Is Seidl's plan optimal for five electrons with a softened Coulomb repulsion?

On a continuous line, the unit cells from x = 0 to 9 have constant densities ρ = A 0.95, B 0.95, C 0.95, D 0.9, E 0.5, F 0.3, G 0.2, H 0.15, J 0.1. Pairs at distance d repel with w = 1/√(d² + 1). V is the least mean repulsion of any plan, a joint distribution of the 5 positions with density ρ.

Bounds on V are rounded outwards (lower ones down, upper ones up), and percentages come from the printed numbers. Numbers after “at least” are rounded down, and those after “within” up, as is the constant κ.

With ∫xρ = 14.6 and ∫x²ρ ≈ 63.067, the mean d² of a pair is at most (1/2)(63.067 − 213.16/5) ≈ 10.22, which would need a fixed centre of mass. As w is falling and convex in d², V ≥ 2.985.

The running totals of ρ are 0.95, 1.9, 2.85, 3.75, 4.25, 4.55, 4.75, 4.9, 5. Seidl's plan puts particles where they reach t, t + 1, t + 2, t + 3 and t + 4, for t uniform in (0, 1), moving linearly through
t | positions | repulsion, at the unrounded positions
0 | 0, 1.05, 2.11, 3.17, 4.5 | 4.702
0.25 | 0.26, 1.32, 2.37, 3.44, 5 | 4.577
0.55 | 0.58, 1.63, 2.68, 3.78, 6 | 4.306
0.75 | 0.79, 1.84, 2.89, 4, 7 | 4.098
0.85 | 0.89, 1.95, 3, 4.2, 7.67 | 3.947
0.9 | 0.95, 2, 3.06, 4.3, 8 | 3.880
0.95 | 1, 2.05, 3.11, 4.4, 8.5 | 3.796
1 | 1.05, 2.11, 3.17, 4.5, 9 | 3.720
Integrating over t gives V ≤ 4.3056. The plan would be optimal if w were convex in d, but w is concave below d ≈ 0.707. The tangent at d = 1.28 stays under w down to 0, and using it on that stretch makes w convex and gives V ≥ 4.2921. The two differ because neighbours come within 1.06.

A plan on cell centres becomes a continuous one, with the same distances, when all particles slide together across their cells. This one gives V ≤ 4.404:
probability | cells | d | repulsion, rounded
0.25 | ABCDE | 1, 2, 3, 4, 1, 2, 3, 1, 2, 1 | 5.045
0.3 | ABCDF | 1, 2, 3, 5, 1, 2, 4, 1, 3, 2 | 4.534
0.2 | ABCDG | 1, 2, 3, 6, 1, 2, 5, 1, 4, 3 | 4.251
0.1 | ABCEH | 1, 2, 4, 7, 1, 3, 6, 2, 5, 3 | 3.686
0.05 | ABDEH | 1, 3, 4, 7, 2, 3, 6, 1, 4, 3 | 3.601
0.05 | ACDEJ | 2, 3, 4, 8, 1, 2, 6, 1, 5, 4 | 3.594
0.05 | BCDEJ | 1, 2, 3, 7, 1, 2, 6, 1, 5, 4 | 4.076

For a lower bound, take any plan and round each coordinate up or down at random, independently and without bias, to a mesh of spacing h. That adds a variance of h²/6 on average, so if w″ ≤ κ the repulsion rises by at most κh²/6 for each pair, or 5κh²/3 in all. Here w″ peaks at d² = 1.5, and κ = 0.203 suffices. Whatever the plan, each cell's weight goes equally to its ends, giving node occupations m. So for any potential u on the nodes, the rounded plan costs at least the mesh bound, Σmu + min(repulsion − Σu), minimized over all their configurations. For h = 1, with an optimal u rounded:
x = 0, 1, 2, 3, 4, 5, 6, 7, 8, 9: m = 0.475, 0.95, 0.95, 0.925, 0.7, 0.4, 0.25, 0.175, 0.125, 0.05; u = 1.087, 1.583, 1.761, 1.761, 1.556, 1.045, 0.576, 0.293, 0.119, 0
Rounded down, Σmu is 7.0394 and the minimum is −2.7036, with particles at 1, 2, 3, 4 and 8.

Finer meshes, with upper bounds from sliding plans across cells of side h (the best of which stands for V in gap/V), give
h | nodes | mesh bound | 5κh²/3, rounded up | V ≥ | V ≤ | gap/V | time
1 | 10 | 4.335 | 0.339 | 3.996 | 4.404 | 9.5% | 0.03 s
1/2 | 19 | 4.318 | 0.085 | 4.233 | 4.340 | 2.5% | 0.05 s
1/4 | 37 | 4.3091 | 0.0212 | 4.2879 | 4.3172 | 0.68% | 0.8 s
1/8 | 73 | 4.3063 | 0.0053 | 4.3010 | 4.3086 | 0.18% | 17 s

The best of these bounds are 4.3010 ≤ V ≤ 4.3056, so Seidl's plan is within 0.11%, but not proved optimal. Changing the range in w = 1/√(d² + s), and taking the better of the mesh h = 1/8 and the bounds from Seidl's plan:
s | V ≥ | V ≤ | Seidl's plan | which is
0.25 | 4.9287 | 4.9288 | 4.9288 | optimal, as the tangent at d = 0.64 leaves w unchanged at all its distances
2.25 | 3.7138 | 3.7163 | 3.7163 | within 0.068%, but not proved optimal
9 | 2.5340 | 2.5347 | 2.5419 | too high by at least 0.28%